Ising model on the body-centred tetragonal lattice, with J₁, J₂, J₃, J₄, J₆ and h

The infinite body-centred tetragonal lattice consists of the integer points (x, y, z) with all three coordinates even or all odd, with metric R² = x² + y² + 3z². Each site has a spin σ = ±1, and H = Σ J σᵢσⱼ − Σ h σᵢ, counting each pair once, with couplings labelled by symmetry class.

class | R² | example | pairs per site
1 | 4 | (0,0,0) to (2,0,0) | 2
2 | 5 | (0,0,0) to (1,1,1) | 4
3 | 8 | (0,0,0) to (2,2,0) | 2
4 | 12 | (0,0,0) to (0,0,2) | 1
6 | 16 | (0,0,0) to (2,0,2), Δz = ±2 | 4

Bound the ground-state energy per site, E₀, for (J₁, J₂, J₃, J₄, J₆, h) = (5, 3, 1, −1, 1, 26), (5, 3, −2, 1, 1, 30), (5, −1, −1, 4, 4, 48), (4, 2, −3, 2, 1, 40), (5, 3, 2, 3, −1, 48) and (5, 3, 3, −1, −1, 7).

With spatial averages M = ⟨σ⟩ and C = ⟨σᵢσⱼ⟩, the energy per site is E = 2J₁C₁ + 4J₂C₂ + 2J₃C₃ + J₄C₄ + 4J₆C₆ − hM. An inequality that holds in every state of a small cluster can be averaged over all the cluster's symmetry images. That makes it a linear constraint on these moments in any configuration, periodic or not. Below, a, b, c, … are the values on a cluster's sites, in order, and brackets give the classes of their pairs. Each step adds a constraint that the last optimum violates, and minimizes E again. The steps were picked from a wider search, with the final certificate known.

For (5, 3, 1, −1, 1, 26), E = −26M + 10C₁ + 12C₂ + 2C₃ − C₄ + 4C₆. Term by term, E ≥ −55 at the moments (M, C₁, C₂, C₃, C₄, C₆) = (1, −1, −1, −1, 1, −1).
On the pair a (0,0,0), b (1,1,1) [in class 2], L₁ = ⟨(1−a)(1−b)⟩ = 1 − 2M + C₂ ≥ 0. It was −2 at the last optimum; now linear programming gives E ≥ −31 at (1, −1, 1, −1, 1, −1).
On (0,0,0), (2,0,0) [in class 1], L₂ = ⟨(1−a)(1−b)⟩ = 1 − 2M + C₁ ≥ 0. It was −2; now E ≥ −29 at (0, −1, −1, −1, 1, −1).
On the triangle a (0,0,0), b (2,0,0), c (1,1,1) [ab in class 1; ac, bc in 2], ⟨(a+b+c)²⟩ = 3 + 2C₁ + 4C₂ ≥ 1, as the sum is odd, so L₃ = 1 + C₁ + 2C₂ ≥ 0. It was −2; now E ≥ −23 at (1/3, −1/3, −1/3, −1, 1, −1).
On (0,0,0), (2,0,2) [in class 6], L₄ = ⟨(1−a)(1−b)⟩ = 1 − 2M + C₆ ≥ 0. It was −2/3; now E ≥ −61/3 at (1/3, −1/3, −1/3, −1, 1, −1/3).
On (0,0,0), (2,2,0) [in class 3], L₅ = ⟨(1−a)(1−b)⟩ = 1 − 2M + C₃ ≥ 0. It was −2/3; now E ≥ −19 at (1/3, −1/3, −1/3, −1/3, 1, −1/3).
On the tetrahedron a (0,0,0), b (2,0,0), c (1,−1,1), d (1,1,1) [ab, cd in 1; ac, ad, bc, bd in 2], ⟨(a+b+c+d−1)²⟩ = 5 − 8M + 4C₁ + 8C₂ ≥ 1, so L₆ = 1 − 2M + C₁ + 2C₂ ≥ 0. It was −2/3; now E ≥ −17 at (0, −1, 0, −1, 1, −1).
On (2,0,0), (0,2,0), (0,0,2) [ab in 3; ac, bc in 6], (a+b+c)² ≥ 1 gives L₇ = 1 + C₃ + 2C₆ ≥ 0. It was −2; now E ≥ −15 at (1/3, −1/3, 0, −1/3, 1, −1/3).
On the tetrahedron a (0,0,0), b (2,2,0), c (2,0,2), d (0,2,2) [ab, cd in 3; ac, ad, bc, bd in 6], ⟨(a+b+c+d−1)²⟩ = 5 − 8M + 4C₃ + 8C₆ ≥ 1, so L₈ = 1 − 2M + C₃ + 2C₆ ≥ 0. It was −2/3; now E ≥ −14 at (1/2, 0, 0, 0, 1, 0).
On a (0,0,0), b (2,2,0), c (1,1,1), d (2,0,2), e (0,2,2) [ac, bc, cd, ce in 2; ab, de in 3; ad, ae, bd, be in 6], ⟨(a+b+c+d+e−2)²⟩ = 9 − 20M + 8C₂ + 4C₃ + 8C₆ ≥ 1, so L₉ = 2 − 5M + 2C₂ + C₃ + 2C₆ ≥ 0. It was −1/2; now E ≥ −41/3 at (1/3, −1/3, 0, −1/3, 1, 0).
The certificate is E + 41/3 = (14/3)L₂ + (16/3)L₆ + (4/3)L₈ + (2/3)L₉ + (1 − C₄), in which no term is negative. From above, a search of periodic cells suggests σ = −1 only where 2x + y ≡ 0, 1 mod 6 (6-site cell). Per cell 8 of 12, 12 of 24, 4 of 12, 0 of 6 and 16 of 24 pairs are antiparallel, and the moments are (1/3, −1/3, 0, 1/3, 1, −1/3), so E₀ = −41/3.
Relative to the ordering energy (a uniformly random configuration’s energy minus this one’s), 41/3, the gap went 302%, 127%, 112%, 68%, 49%, 39%, 24%, 9.8%, 2.4%, 0, and dropping one constraint reopens it to 39% (L₂), 20% (L₆), 3.9% (L₈) or 2.4% (L₉). The simpler choice of σ = −1 only where 3x − y ≡ 0 mod 8 (4-site cell) has moments (1/2, 0, 0, 1/2, 1, 0), so the certificate's nonzero term is L₈ = 1/2, and it lies (4/3)·(1/2) = 2/3 above the lower bound.

For (5, 3, −2, 1, 1, 30), E = −30M + 10C₁ + 12C₂ − 4C₃ + C₄ + 4C₆. With L₁ to L₉, E ≥ −20 at (1/2, 0, 0, 1, −1, 0).
On (0,0,0), (0,0,2) [in class 4], L₁₀ = ⟨(1−a)(1−b)⟩ = 1 − 2M + C₄ ≥ 0. It was −1; now E ≥ −19 at (1/2, 0, 0, 1, 0, 0).
On a (0,0,0), b (2,0,0), c (1,−1,1), d (1,1,1), e (0,0,2) [ab, cd in 1; ac, ad, bc, bd, ce, de in 2; ae in 4; be in 6], ⟨(a+b+c+d+e−2)²⟩ = 9 − 20M + 4C₁ + 12C₂ + 2C₄ + 2C₆ ≥ 1, so L₁₁ = 4 − 10M + 2C₁ + 6C₂ + C₄ + C₆ ≥ 0. It was −1, but (0, −1, 0, 1, −1, −1) still reaches −19.
On (0,0,0), (2,0,0), (0,0,2) [ab in 1; ac in 4; bc in 6], (a+b+c)² ≥ 1 gives L₁₂ = 1 + C₁ + C₄ + C₆ ≥ 0. It was −2; now E ≥ −37/2 at (1/4, −1/2, 0, 1, 0, −1/2).
On the rectangle a (0,0,0), b (2,0,0), c (0,0,2), d (2,0,2) [ab, cd in 1; ac, bd in 4; ad, bc in 6], ⟨(a+b+c+d−1)²⟩ = 5 − 8M + 4C₁ + 4C₄ + 4C₆ ≥ 1, so L₁₃ = 1 − 2M + C₁ + C₄ + C₆ ≥ 0. It was −1/2; now E ≥ −55/3 at (1/3, −1/3, 0, 1, 1/3, −1/3).
The certificate is E + 55/3 = (13/3)L₂ + 3L₄ + 4L₆ + (2/3)L₁₁ + (1/3)L₁₃ + 4(1 − C₃). Take σ = −1 only where 3x + 3y + 2z ≡ 0, 4 mod 12 (6-site cell). Per cell 8 of 12, 12 of 24, 0 of 12, 2 of 6 and 16 of 24 pairs are antiparallel, which matches the optimum, so E₀ = −55/3.
Relative to the ordering energy, 55/3, the gap went 9.1%, 3.6%, 3.6%, 0.91%, 0, and dropping one constraint reopens it to 47% (L₂), 5.5% (L₄), 8.0% (L₆), 3.6% (L₁₁) or 0.91% (L₁₃). For general couplings the multipliers are (2J₁ − 6J₂ − J₄ − 8J₆ + h)/3 on L₂, 4J₆ − J₄ on L₄, (4J₁ + 4J₂ − 2J₄ + 8J₆ − h)/2 on L₆, (2J₄ + h − 4J₁ − 8J₆)/6 on L₁₁, (4J₁ + 4J₄ + 8J₆ − h)/6 on L₁₃ and −2J₃ on (1 − C₃). Varying h alone, the proof holds for 26 ≤ h ≤ 32. Below 26 the structure is beaten by σ = −1 only where x − y ≡ 0 mod 4 (2-site cell), with moments (0, −1, 0, 1, 1, −1). Above 32 it is beaten by σ = −1 only at (0,0,0), with periods (2,2,0), (2,−2,0), (0,0,2) (4-site cell), with moments (1/2, 0, 0, 1, 1, 0).

For (5, −1, −1, 4, 4, 48), E = −48M + 10C₁ − 4C₂ − 2C₃ + 4C₄ + 16C₆. With L₁ to L₁₃, E ≥ −30 at (1/2, 0, 1, 1, 0, 0).
On the sites of L₃, (a+b−c)² ≥ 1 gives L₁₄ = 1 + C₁ − 2C₂ ≥ 0. It was −1; now E ≥ −28 at (1/2, 0, 1/2, 1, 0, 0).
On the tetrahedron a (0,0,0), b (2,0,0), c (1,1,1), d (0,0,2) [ab in 1; ac, bc, cd in 2; ad in 4; bd in 6], ⟨(a+b−c+d−1)²⟩ = 5 − 4M + 2C₁ − 6C₂ + 2C₄ + 2C₆ ≥ 1, so L₁₅ = 2 − 2M + C₁ − 3C₂ + C₄ + C₆ ≥ 0. It was −1/2; now E ≥ −82/3 at (1/2, 0, 1/3, 1, 0, 0).
On a (0,0,0), b (2,0,0), c (1,1,1), d (0,0,2), e (2,0,2) [ab, de in 1; ac, bc, cd, ce in 2; ad, be in 4; ae, bd in 6], ⟨(a+b−c+d+e−2)²⟩ = 9 − 12M + 4C₁ − 8C₂ + 4C₄ + 4C₆ ≥ 1, so L₁₆ = 2 − 3M + C₁ − 2C₂ + C₄ + C₆ ≥ 0. It was −1/6; now E ≥ −27 at (1/2, 0, 1/4, 1, 0, 0).
The certificate is E + 27 = (13/2)L₂ + (25/2)L₄ + (1/2)L₁₀ + (3/2)L₁₃ + 2L₁₆ + 2(1 − C₃). Take σ = −1 only where 2x + 2y + z ≡ 0, 3 mod 8 (8-site cell). Per cell 8 of 16, 12 of 32, 0 of 16, 4 of 8 and 16 of 32 pairs are antiparallel, which matches the optimum, so E₀ = −27.
Relative to the ordering energy, 27, the gap went 11%, 3.7%, 1.2%, 0, and dropping one constraint reopens it to 12% (L₂), 26% (L₄), 0.41% (L₁₀), 2.8% (L₁₃) or 1.2% (L₁₆). As C₄ = −(1/2)L₂ − (1/2)L₄ + (1/2)L₁₀ + (1/2)L₁₃, any configuration within ε of E₀ has −(1/13)ε ≤ C₄ ≤ ε.

For (4, 2, −3, 2, 1, 40), E = −40M + 8C₁ + 8C₂ − 6C₃ + 2C₄ + 4C₆. With L₁ to L₁₆, E ≥ −128/5 at (3/5, 1/5, 1/5, 1, 1/5, 1/5).
On the octahedron a (0,0,0), b (2,0,0), c (1,−1,1), d (1,1,1), e (0,0,2), f (2,0,2) [ab, cd, ef in 1; ac, ad, bc, bd, ce, cf, de, df in 2; ae, bf in 4; af, be in 6], ⟨(a+b+c+d+e+f−3)²⟩ = 15 − 36M + 6C₁ + 16C₂ + 4C₄ + 4C₆ ≥ 1, so L₁₇ = 7 − 18M + 3C₁ + 8C₂ + 2C₄ + 2C₆ ≥ 0. It was −4/5; now E ≥ −76/3 at (2/3, 1/3, 1/3, 1, 1/3, 1/3).
The certificate is E + 76/3 = (16/3)L₁ + 7L₂ + (10/3)L₄ + (4/3)L₁₀ + (1/3)L₁₇ + 6(1 − C₃). Take σ = −1 only where 3x + 3y + 2z ≡ 0 mod 12 (6-site cell). Per cell 4 of 12, 8 of 24, 0 of 12, 2 of 6 and 8 of 24 pairs are antiparallel, which matches the optimum, so E₀ = −76/3.
Relative to the ordering energy, 76/3, the gap went 1.1%, 0, and dropping one constraint reopens it to 11% (L₁), 13% (L₂), 6.0% (L₄), 1.5% (L₁₀) or 1.1% (L₁₇). For general couplings the multipliers are (2h − 8J₁ − 4J₂ − 4J₄ − 16J₆)/3 on L₁, (4J₁ − 8J₂ − 2J₄ − 8J₆ + h)/4 on L₂, (16J₆ + h − 4J₁ − 8J₂ − 2J₄)/6 on L₄, (4J₄ + h − 4J₁ − 8J₂ − 8J₆)/6 on L₁₀, (4J₁ + 8J₂ + 2J₄ + 8J₆ − h)/12 on L₁₇ and −2J₃ on (1 − C₃). Varying J₂ alone, the proof holds for 3/2 ≤ J₂ ≤ 3. Below 3/2 the structure is beaten by σ = +1 everywhere, with moments (1, 1, 1, 1, 1, 1). Above 3 it is beaten by σ = −1 only at (0,0,0), with periods (2,2,0), (2,−2,0), (0,0,2) (4-site cell), with moments (1/2, 0, 0, 1, 1, 0).

For (5, 3, 2, 3, −1, 48), E = −48M + 10C₁ + 12C₂ + 4C₃ + 3C₄ − 4C₆. With L₁ to L₁₇, E ≥ −28 at (1/2, 0, 0, 0, 0, 1).
On the sites of L₇, (a+b−c)² ≥ 1 gives L₁₈ = 1 + C₃ − 2C₆ ≥ 0. It was −1; now E ≥ −127/5 at (3/5, 1/5, 1/5, 1/5, 1/5, 3/5).
On the octahedron a (1,1,−1), b (0,0,0), c (2,0,0), d (0,2,0), e (2,2,0), f (1,1,1) [bc, bd, ce, de in 1; ab, ac, ad, ae, bf, cf, df, ef in 2; be, cd in 3; af in 4], ⟨(a+b+c+d+e+f−3)²⟩ = 15 − 36M + 8C₁ + 16C₂ + 4C₃ + 2C₄ ≥ 1, so L₁₉ = 7 − 18M + 4C₁ + 8C₂ + 2C₃ + C₄ ≥ 0. It was −4/5; now E ≥ −25 at (2/3, 1/3, 1/3, 1/3, 1/3, 2/3).
The certificate is E + 25 = 8L₁ + 8L₂ + L₅ + (5/2)L₁₀ + 2L₁₈ + (1/2)L₁₉. Take σ = −1 only where 3x + 2y + 3z ≡ 0 mod 12 (6-site cell). Per cell 4 of 12, 8 of 24, 4 of 12, 2 of 6 and 4 of 24 pairs are antiparallel, which matches the optimum, so E₀ = −25.
Relative to the ordering energy, 25, the gap went 12%, 1.6%, 0, and dropping one constraint reopens it to 16% (L₁), 14% (L₂), 2.0% (L₅), 5.7% (L₁₀), 5.3% (L₁₈) or 1.6% (L₁₉). The simpler choice of σ = −1 only where x + y + z ≡ 0 mod 4 (4-site cell) has moments (1/2, 0, 0, 1, 0, 1), so the certificate's nonzero term is L₅ = 1, and it lies 1 above the lower bound.

For (5, 3, 3, −1, −1, 7), E = −7M + 10C₁ + 12C₂ + 6C₃ − C₄ − 4C₆. With L₁ to L₁₉, E ≥ −17 at (0, −1, 0, −1, 1, 0).
On the square a (0,0,0), b (2,0,0), c (0,2,0), d (2,2,0) [ab, ac, bd, cd in 1; ad, bc in 3], ⟨(a+b+c+d−1)²⟩ = 5 − 8M + 8C₁ + 4C₃ ≥ 1, so L₂₀ = 1 − 2M + 2C₁ + C₃ ≥ 0. It was −2; now E ≥ −13 at (0, 0, −1/2, −1, 1, 0).
On a (0,0,0), b (2,0,0), c (0,2,0), d (2,2,0), e (1,1,1) [ab, ac, bd, cd in 1; ae, be, ce, de in 2; ad, bc in 3], ⟨(a+b+c+d+e)²⟩ = 5 + 8C₁ + 8C₂ + 4C₃ ≥ 1, so L₂₁ = 1 + 2C₁ + 2C₂ + C₃ ≥ 0. It was −1; now E ≥ −39/4 at (1/4, 0, −1/4, −1/2, 1, 1/4).
On the sites of L₁₉, ⟨(a+b+c+d+e+f−1)²⟩ = 7 − 12M + 8C₁ + 16C₂ + 4C₃ + 2C₄ ≥ 1, so L₂₂ = 3 − 6M + 4C₁ + 8C₂ + 2C₃ + C₄ ≥ 0. It was −1/2; now E ≥ −48/5 at (1/5, −1/5, −1/5, −1/5, 1, 2/5).
On a (0,0,0), b (2,0,0), c (0,2,0), d (1,1,1), e (0,0,2) [ab, ac in 1; ad, bd, cd, de in 2; bc in 3; ae in 4; be, ce in 6], ⟨(a+b+c+d−e)²⟩ = 5 + 4C₁ + 4C₂ + 2C₃ − 2C₄ − 4C₆ ≥ 1, so L₂₃ = 2 + 2C₁ + 2C₂ + C₃ − C₄ − 2C₆ ≥ 0. It was −4/5; now E ≥ −17/2 at (1/6, 0, −1/6, −2/3, 2/3, 1/6).
On a (0,−2,0), b (−2,0,0), c (0,0,0), d (2,0,0), e (0,2,0), f (−1,−1,1), g (1,−1,1), k (−1,1,1), l (1,1,1), m (0,0,2), add these lines, whose means follow the arrows:
  6m − 2(f + g + k + l) − 8(a + b + d + e) − 10c → −44M
  8(ac + bc + cd + ce) + 2(fg + fk + gl + kl) → 40C₁
  4(af + ag + bf + bk + cf + cg + ck + cl + dg + dl + ek + el) → 48C₂
  7(ab + ad + be + de) + 2(fl + gk) → 32C₃
  −6cm → −6C₄
  −6(am + bm + dm + em) → −24C₆
Over 2¹⁰ states the least sum is −42, so L₂₄ = 21 − 22M + 20C₁ + 24C₂ + 16C₃ − 3C₄ − 12C₆ ≥ 0. It was −4/3; now E ≥ −58/7 at (1/7, −1/7, −1/7, −3/7, 3/7, 2/7).
The certificate is E + 58/7 = (1/28)L₁₈ + (2/7)L₂₀ + (8/7)L₂₁ + (27/56)L₂₂ + L₂₃ + (9/56)L₂₄. Take σ = −1 only at (0,0,0), (0,4,0), (1,3,1), (0,0,2), (1,−1,3), (1,3,3), with periods (4,0,0), (2,0,2), (1,7,1) (14-site cell). Per cell 16 of 28, 32 of 56, 20 of 28, 4 of 14 and 20 of 56 pairs are antiparallel, which matches the optimum, so E₀ = −58/7.
Relative to the ordering energy, 58/7, the gap went 105%, 57%, 18%, 16%, 2.6%, 0, and dropping one constraint reopens it to 0.57% (L₁₈), 2.1% (L₂₀), 15% (L₂₁), 4.2% (L₂₂), 11% (L₂₃) or 2.6% (L₂₄). As M = 1/7 + (3/28)L₁₈ − (1/7)L₂₀ + (3/7)L₂₁ − (3/56)L₂₂ − (1/56)L₂₄, any configuration within ε of E₀ has 1/7 − (1/2)ε ≤ M ≤ 1/7 + 3ε.

The searches whose results were kept took 2 s.